Entropy of multiple bonds with restricted valence on the square lattice

Each edge of the infinite square lattice has a bond order from 0 to 2, and the four orders at a vertex must sum to 4 or 7. All such assignments have weight 1. Bound κ = lim Z^(1/N), where Z sums these weights on a rectangle of N vertices, with the outgoing edges free. The entropy per vertex is ln κ.

Bounds are rounded outwards (lower ones down, upper ones up). Gaps and percentages come from the printed numbers.

Let λₙ and μₙ be the growth factors of Z per row on an open strip and on a cylinder, with rows of n vertices. Building Z column by column instead uses a matrix S that is symmetric, because the weights are mirror symmetric. Rayleigh's principle for S, with half of a strip as trial vector, gives κ^(n−m) ≥ λₙ/λₘ for even m < n, and tr Sⁿ gives κⁿ ≤ μₙ for even n (Calkin–Wilf).

Each growth factor is the top eigenvalue of a transfer matrix T, in which a row stands for the n edges that lead to the next. Rows equivalent under spatial symmetry form one class. Entry (i, j) sums the weights of all rows of class j that can follow one of class i. Rows that are forbidden, or that nothing can follow, are left out.

With no vertices a row is one free edge, so λ₀ = 3.
Strip of 1, on 0, 1, 2: T = [1 2 3; 2 3 3; 3 3 3] has the characteristic factor x³ − 7x² − 7x + 3, so λ₁ ≈ 7.8437.
Strip of 2, on 00, 01, 02, 11, 12, 22: T = [1 2 2 2 4 3; 1 3 3 2 5 3; 1 3 4 2 5 3; 2 4 4 3 6 3; 2 5 5 3 6 3; 3 6 6 3 6 3] maps (32, 38, 40, 48, 52, 57) to (663, 793, 833, 1003, 1081, 1191), so 663/32 ≤ λ₂ ≤ 1003/48. Numerically, λ₂ ≈ 20.837.
Cylinder of 2, joined both ways round, on 00, 01, 02, 11, 12, 22: T = [1 0 0 2 0 3; 0 2 1 0 3 0; 0 1 3 0 2 0; 2 0 0 3 0 3; 0 3 2 0 3 0; 3 0 0 3 0 3] has the characteristic factor x³ − 7x² − 7x + 3, so μ₂ ≈ 7.8437.
Strip of 3, on 000, 001, 002, 010, 011, 012, 020, 021, 022, 101, 102, 111, 112, 121, 122, 202, 212, 222: T = [1 2 2 0 2 2 0 0 2 1 2 2 4 1 4 1 2 3; 1 2 2 1 3 3 0 2 3 1 2 2 4 2 5 1 2 3; 1 2 2 1 3 3 1 3 4 1 2 2 4 2 5 1 2 3; 0 2 2 0 0 2 1 2 2 2 4 1 4 1 4 2 3 3; 1 3 3 0 2 3 1 2 3 2 4 2 5 2 5 2 3 3; 1 3 3 1 3 4 1 3 4 2 4 2 5 2 5 2 3 3; 0 0 2 1 2 2 0 2 2 1 4 1 4 2 4 3 3 3; 0 2 3 1 2 3 1 3 3 2 5 2 5 2 5 3 3 3; 1 3 4 1 3 4 1 3 4 2 5 2 5 2 5 3 3 3; 1 2 2 2 4 4 1 4 4 1 2 2 4 3 6 1 2 3; 1 2 2 2 4 4 2 5 5 1 2 2 4 3 6 1 2 3; 2 4 4 1 4 4 1 4 4 2 4 3 6 3 6 2 3 3; 2 4 4 2 5 5 2 5 5 2 4 3 6 3 6 2 3 3; 1 4 4 1 4 4 2 4 4 3 6 3 6 3 6 3 3 3; 2 5 5 2 5 5 2 5 5 3 6 3 6 3 6 3 3 3; 1 2 2 2 4 4 3 6 6 1 2 2 4 3 6 1 2 3; 2 4 4 3 6 6 3 6 6 2 4 3 6 3 6 2 3 3; 3 6 6 3 6 6 3 6 6 3 6 3 6 3 6 3 3 3] maps (25, 31, 33, 28, 36, 39, 29, 38, 41, 37, 39, 46, 50, 49, 54, 41, 53, 59) to (1381, 1704, 1812, 1552, 1992, 2174, 1614, 2082, 2287, 2056, 2164, 2536, 2747, 2696, 2967, 2272, 2958, 3267), so 2082/38 ≤ λ₃ ≤ 2958/53. Numerically, λ₃ ≈ 55.267.
Cylinder of 3, on 000, 001, 002, 011, 012, 022, 111, 112, 122, 222: T = [1 0 0 3 0 3 0 3 0 1; 0 2 1 0 4 0 1 1 3 1; 0 1 2 1 2 1 1 2 3 1; 1 0 1 3 2 3 0 3 2 1; 0 2 1 1 4 2 1 2 3 1; 1 0 1 3 4 3 0 3 2 1; 0 3 3 0 6 0 1 3 3 1; 1 1 2 3 4 3 1 3 3 1; 0 3 3 2 6 2 1 3 3 1; 1 3 3 3 6 3 1 3 3 1] maps (25, 30, 33, 37, 39, 41, 45, 50, 53, 59) to (468, 562, 615, 685, 731, 763, 836, 924, 992, 1095), so 924/50 ≤ μ₃ ≤ 731/39. Numerically, μ₃ ≈ 18.632.

Each eigenvalue lies between a Rayleigh quotient and the largest ratio (Tv)ᵢ/vᵢ of a positive vector (Collatz–Wielandt), and what follows uses those enclosures unrounded, or the exact values. The table skips some odd n, takes the best m, and gives the least gap so far in ln κ over the entropy, Δ ≈ 0.976 per vertex.
n | m | κ ≥ | κ ≤ | gap/Δ | time
1 | 0 | 2.6145 | – | – | <0.01 s
2 | 0 | 2.6354 | 2.8007 | 6.2% | <0.01 s
3 | 2 | 2.6523 | – | 5.6% | <0.01 s
4 | 2 | 2.6525 | 2.6577 | 0.20% | <0.01 s
5 | 4 | 2.6527 | – | 0.19% | <0.01 s
6 | 4 | 2.65275 | 2.65302 | 0.010% | 0.01 s
8 | 6 | 2.652756 | 2.652774 | 0.00070% | 0.09 s
10 | 8 | 2.6527568 | 2.6527581 | 5.0×10⁻⁵% | 0.9 s
12 | 10 | 2.652756854 | 2.652756942 | 3.4×10⁻⁶% | 12 s

Parity matters here: λ₂/λ₁ = 2.6565 exceeds κ and μ₃^(1/3) = 2.6511 is below κ. In ln κ, the row n = 4 lies 0.0099% of Δ below the best lower bound and 0.19% above the best upper one, whereas the naive λ₄^(1/4) = 3.480 lies 28% above the upper.

Altogether 0.975599421 ≤ ln κ ≤ 0.975599455. Averaging each vertex weight independently, like Pauling, gives κ ≈ 9 × 23/81 = 2.5556, whose logarithm lies 3.8% of Δ below the lower bound.